Gap at charge neutrality of a Dirac cone in a hexagonal superlattice with plane group p6

In the infinite plane, H = σ·p + U + mσz with p = −i∇ and

U = 0.5 C₁ + 0.3 C₂
m = 0.1
C₁ = cos(2x − y) + cos(x − 2y) + cos(x + y)
C₂ = cos(3x − 2y) + cos(2x + y) + cos(x − 3y)

The coordinates are the phases of the reciprocal basis vectors b₁ and b₂, the second anticlockwise of the first, and energies are in units of ħ|b₁| times the cone's velocity. Reciprocal vectors G = (h, j) have integer entries, and |G|² = h² + hj + j². Number the bands in order as …, −1, 1, …, continuing from the bare cones. Bound Δ = min E₁(k) − max E₋₁(k).

Bounds, including those on ‖W‖ and |k| below, are rounded outwards (lower ones down, upper ones up). Percentages and bounds on Δ come from the printed numbers.

Subdivision and term-by-term estimates bound the two entries of W = U + mσz: −0.89 ≤ 0.1 + 0.5 C₁ + 0.3 C₂ ≤ 2.5 and −1.09 ≤ −0.1 + 0.5 C₁ + 0.3 C₂ ≤ 2.3. So ‖W‖ ≤ 2.5.

H has no lowest level, so a truncated matrix A gives no bound by itself. In the window |E| < 0.61, and for |k| ≤ 0.578, an omitted wave keeps a margin d = |G| − 0.578 − 2.5 − 0.61. If every d is positive, the omitted block of H − E has an inverse between ±1/d, even while W is being switched on. So by the Schur complement, with N states kept, bands −1 and 1 lie between levels N/2 and N/2 + 1 of A − R and the same levels of A + R, where R = Σ W|p⟩⟨p|W/d over the omitted states. A bound counts only if it falls inside the window. Where a coarse search puts the edges:

states | least d | E₋₁ at Γ, in A | certified | E₁ at Γ, in A | certified
14 | (√3 − 0.578) − 3.11 ≈ −1.96 | −0.1000 | no bound | 0.1000 | no bound
38 | (√7 − 0.578) − 3.11 ≈ −1.04 | −0.0480 | no bound | 0.1057 | no bound
86 | (√13 − 0.578) − 3.11 ≈ −0.08 | −0.0352 | no bound | 0.1060 | no bound
170 | (√25 − 0.578) − 3.11 ≈ 1.31 | −0.0300 | [−0.0319, −0.0276] | 0.1080 | [0.1067, 0.1095]
242 | (√36 − 0.578) − 3.11 ≈ 2.31 | −0.02955 | [−0.02986, −0.02921] | 0.10818 | [0.10799, 0.10838]

In A, E₋₁ is too low with 14, 38, 86 or 170 states, and E₁ is too low with 14, 38 or 86 states. The lattice's symmetries, with the spin turned to match, leave 1/6 of the zone, a triangle with corners Γ = (0, 0), K′ = (2/3, −1/3) and K = (1/3, 1/3).

k | bare cones | E₋₁ | E₁
Γ | 0, 0 | [−0.030, −0.029] | [0.107, 0.109]
(1/2, 0) | −0.50, 0.50 | [−0.362, −0.359] | [0.459, 0.461]
K′ | −0.58, 0.58 | [−0.401, −0.396] | [0.521, 0.522]

A is affine in k. On a triangle, the top Ritz value of A + R in the centre's states up to band −1 is convex, and so greatest at a corner. Six triangles give E₋₁ ≤ −0.014:

corners | top Ritz value there
Γ, (1/12, −1/24), (1/12, 1/12) | −0.014, −0.042, −0.084
(1/12, −1/24), (1/6, −1/12), (1/12, 1/12) | −0.046, −0.089, −0.078
(1/12, 1/12), (1/6, −1/12), (1/6, 1/6) | −0.095, −0.064, −0.199
(1/6, −1/12), (1/3, −1/6), (1/6, 1/6) | −0.088, −0.189, −0.162
(1/6, 1/6), (1/3, −1/6), K | −0.202, −0.133, −0.371
(1/3, −1/6), K′, K | −0.187, −0.358, −0.313

For E₁, add to A − R a large multiple of the projector on the centre's states up to band −1. By its rank, the least eigenvalue is still at most the level that bounds E₁. That is concave, and so least at a corner. Six triangles give E₁ ≥ 0.093:

corners | least eigenvalue there
Γ, (1/12, −1/24), (1/12, 1/12) | 0.093, 0.121, 0.163
(1/12, −1/24), (1/6, −1/12), (1/12, 1/12) | 0.125, 0.169, 0.157
(1/12, 1/12), (1/6, −1/12), (1/6, 1/6) | 0.175, 0.143, 0.280
(1/6, −1/12), (1/3, −1/6), (1/6, 1/6) | 0.167, 0.270, 0.243
(1/6, 1/6), (1/3, −1/6), K | 0.283, 0.213, 0.485
(1/3, −1/6), K′, K | 0.268, 0.473, 0.419

Conversely, E₋₁ ≥ −0.02986 at Γ and E₁ ≤ 0.10838 there too, so Δ ≤ 0.13824. The slack is the distance to that, as a share of its size. Now bisect the worst cell repeatedly, each half keeping its parent's bound if that is better.

triangles | max E₋₁ ≤ | min E₁ ≥ | Δ ≥ | slack | time
6 + 6 | −0.014 | 0.093 | 0.107 | 23% | 1.5 s
24 + 24 | −0.0292 | 0.1079 | 0.1371 | 0.82% | 6.1 s

So 0.1371 ≤ Δ ≤ 0.13824. Discarding the cells whose bounds rule them out puts the maximum within 0.037 of Γ and the minimum within 0.019 of Γ, up to symmetry.